Electrons at fillings 1/5, 2/5 and 5/7 of graphene's N = 3 Landau level, with Rytova–Keldysh screening

Spin-polarized electrons on the infinite plane are confined to graphene's N = 3 Landau level, with ν particles per flux quantum. Lengths are in magnetic lengths ℓ, and energies in e²/ℓ. The sheet is polarizable, with screening length 3. The pair potential is v(r) = ∫₀^∞ exp(−z) dz/√(r² + 9z²), with transform v̂(k) = 2π/(k(1 + 3k)). The level's form factor is F = 1 − (5/4)x + (1/4)x² − (1/96)x³, with x = k². We bound ε, the least interaction energy per particle less the uniform mean field, in this projected model.

Bounds are rounded outwards: lower ones and their terms down, and upper ones (the trial states' energies) up. Gaps and percentages come from the printed numbers.

The guiding centres Rⱼ have a structure factor s = ⟨|Σⱼ exp(ik·Rⱼ)|²⟩/N ≥ 0, averaged over angles and without the mean density's peak. Write x = k² and [f] = ∫s f exp(−x/2) dx. A particle has on average aₘ = 2ν − 2(−1)ᵐ + [Lₘ] ≥ 0 partners of relative angular momentum m, with Laguerre's Lₘ(x). The statistics make aₘ = 0 for even m. Pairs of holes can't be negative in number either, so aₘ ≥ 8 − 4/ν for odd m. With U = (1 − (5/4)x + (1/4)x² − (1/96)x³)² v̂/(4π), ε = ε₀ + [U]/2, where ε₀ = −½∫U exp(−x/2) dx = −0.151472, rounded down. Since s ≥ 0, any W ≤ U has [W] ≤ [U]. A certificate is a W whose moment the constraints bound from below. Interval arithmetic proves each inequality for all x > 0.

Those are the pair constraints. For three-fermion operators O, ⟨O†O + OO†⟩ ≥ 0 gives matrix conditions on the same unknowns. T2 is for a pair with odd m and a hole with angular momentum j about it, up to some m + j. Its diagonal is aₘ/4 + [ψ] ≥ 1, where ψ = 2(i!/(i + l)!) xˡ Lᵢ⁽ˡ⁾(x)² exp(−x/2), i = min(m, j) and l = |m − j|. T1 is for three particles, up to some total angular momentum, and starts with 3a₁ + a₃ ≥ 16 − 16/(3ν).

ν = 1/5.
W = 0.01035L₀ + 0.003L₂ + 0.00346L₃ + 0.00545L₄ + 0.00514L₅ + 0.00288L₆ + 0.00093L₇ = 0.03121 − 0.08767x + 0.16021x²/2 − 0.16681x³/6 + 0.1069x⁴/24 − 0.04195x⁵/120 + 0.00939x⁶/720 − 0.00093x⁷/5040 ≤ U

x | 0.5 | 1 | 2 | 4.3 | 7 | 10 | 15
U | 0.04310 | 0.00001 | 0.02295 | 0.01126 | 0.01817 | 0.1433 | 0.1144
W | 0.00419 | −0.00004 | 0.01477 | 0.01124 | 0.00808 | 0.1431 | −0.03838

So [W] = 0.0243 − 0.06242ν + 0.00346a₃ + 0.00514a₅ + 0.00093a₇, and ε ≥ −0.15148 + 0.00590 = −0.14558.

ν = 2/5.
W = 0.00311L₀ + 0.00173L₂ + 0.00163L₄ + 0.002L₅ + 0.00111L₆ + 0.00018L₇ = 0.00976 − 0.0279x + 0.05194x²/2 − 0.05502x³/6 + 0.03458x⁴/24 − 0.01244x⁵/120 + 0.00237x⁶/720 − 0.00018x⁷/5040 ≤ U

x | 0.5 | 1 | 2 | 4 | 6.2 | 13.2
U | 0.04310 | 0.00001 | 0.02295 | 0.01587 | 0.00338 | 0.1946
W | 0.00124 | 4×10⁻⁷ | 0.00442 | 0.00240 | 0.00329 | 0.1935

So [W] = 0.0108 − 0.01952ν + 0.002a₅ + 0.00018a₇, and ε ≥ −0.15148 + 0.00149 = −0.14999.

ν = 5/7.
W = 0.00862L₀ + 0.00292L₂ + 0.00271L₃ + 0.00448L₄ + 0.00417L₅ + 0.00226L₆ + 0.00061L₇ = 0.02577 − 0.07057x + 0.12634x²/2 − 0.12888x³/6 + 0.08058x⁴/24 − 0.03054x⁵/120 + 0.00653x⁶/720 − 0.00061x⁷/5040 ≤ U

x | 0.5 | 1 | 2 | 4.9 | 7 | 10.8 | 15
U | 0.04310 | 0.00001 | 0.02295 | 0.00358 | 0.01817 | 0.1754 | 0.1144
W | 0.00379 | 2×10⁻⁶ | 0.01161 | 0.00354 | 0.01078 | 0.1750 | 0.02520

So [W] ≥ 0.002741 + 0.00271(a₃ − 12/5) + 0.00417(a₅ − 12/5) + 0.00061(a₇ − 12/5), and ε ≥ −0.151472 + 0.001370 = −0.150102.

Upper bounds come from Hartree–Fock states. Uniform occupation gives νε₀, and each density wave adds its direct energy less its exchange.

State | ν = 1/5 | ν = 2/5 | ν = 5/7
uniform occupation | −0.0302 | −0.0605 | −0.10819
stripes | −0.1267 (period 6.8) | −0.1381 (period 6.7) | −0.14411 (period 6.7)
triangular Wigner crystal | −0.1343 | −0.1344 | −0.14372 (of holes)
triangular crystal of 2-particle bubbles | −0.1353 | −0.1376 | −0.14659 (of holes)
triangular crystal of 3-particle bubbles | −0.1194 | −0.1409 | −0.14548 (of holes)
triangular crystal of 4-particle bubbles | −0.0955 | −0.1389 | −0.14097 (of holes)
triangular crystal of 5-particle bubbles | – | −0.1335 | −0.13473 (of holes)

Optimized lower bounds follow, first from the pair constraints up to a given m, and last with one group of them left out.

Constraints | ν = 1/5 | ν = 2/5 | ν = 5/7 | Time
s ≥ 0 alone | −0.1515 | −0.1515 | −0.15148 | –
m ≤ 1 | −0.1515 | −0.1515 | −0.15148 | 0.1 s
m ≤ 3 | −0.1515 | −0.1515 | −0.15148 | 0.1 s
m ≤ 5 | −0.1499 | −0.1510 | −0.15108 | 0.07 s
m ≤ 7 | −0.1456 | −0.1500 | −0.15010 | 0.09 s
m ≤ 11 | −0.1448 | −0.1498 | −0.14998 | 0.2 s
m ≤ 15 | −0.1448 | −0.1498 | −0.14997 | 0.2 s
m ≤ 19 | −0.1448 | −0.1498 | −0.14997 | 0.3 s
pairs and T1 to 15 | −0.1448 | −0.1487 | −0.14997 | 0.5 s
pairs and T2 to 4 | −0.1448 | −0.1496 | −0.14997 | 0.3 s
pairs and T2 to 10 | −0.1445 | −0.1477 | −0.14958 | 0.7 s
pairs and T1 to 15 and T2 to 16 | −0.1444 | −0.1474 | −0.14946 | 2.1 s
m ≤ 19 without the statistics' zeros | −0.1448 | −0.1500 | −0.15000 | –
m ≤ 19 without aₘ ≥ 0 | −0.1514 | −0.1514 | −0.14997 | –
m ≤ 19 without hole pairs | – | – | −0.15144 | –

With gaps relative to the best trial state's gain over uniform occupation:
At ν = 1/5, −0.1444 ≤ ε ≤ −0.1353 (8.7%); T1 and T2 close 4.2% of the gap that pairs leave.
At ν = 2/5, −0.1474 ≤ ε ≤ −0.1409 (8.1%); T1 and T2 close 27% of the gap that pairs leave.
At ν = 5/7, −0.14946 ≤ ε ≤ −0.14659 (7.5%); T1 and T2 close 15% of the gap that pairs leave.

The first amplitudes at the relaxations' optima are uncertified, and 0 means under 0.0005.

m | 1 | 3 | 5 | 7
pseudopotential Vₘ | 0.241 | 0.214 | 0.192 | 0.168
ν = 1/5: aₘ with pair constraints | 0.42 | 0 | 0 | 0
with T1 and T2 | 0.45 | 0 | 0 | 0
in the best trial state | 1.00 | 0.004 | 0.04 | 0.20
ν = 2/5: aₘ with pair constraints | 1.96 | 0.36 | 0 | 1.31
with T1 and T2 | 1.64 | 0.72 | 0.41 | 1.83
in the best trial state | 1.54 | 0.87 | 1.00 | 1.50
ν = 5/7: aₘ with pair constraints | 2.89 | 2.40 | 2.40 | 2.40
with T1 and T2 | 2.88 | 2.41 | 2.40 | 2.68
in the best trial state | 2.80 | 2.46 | 2.64 | 2.87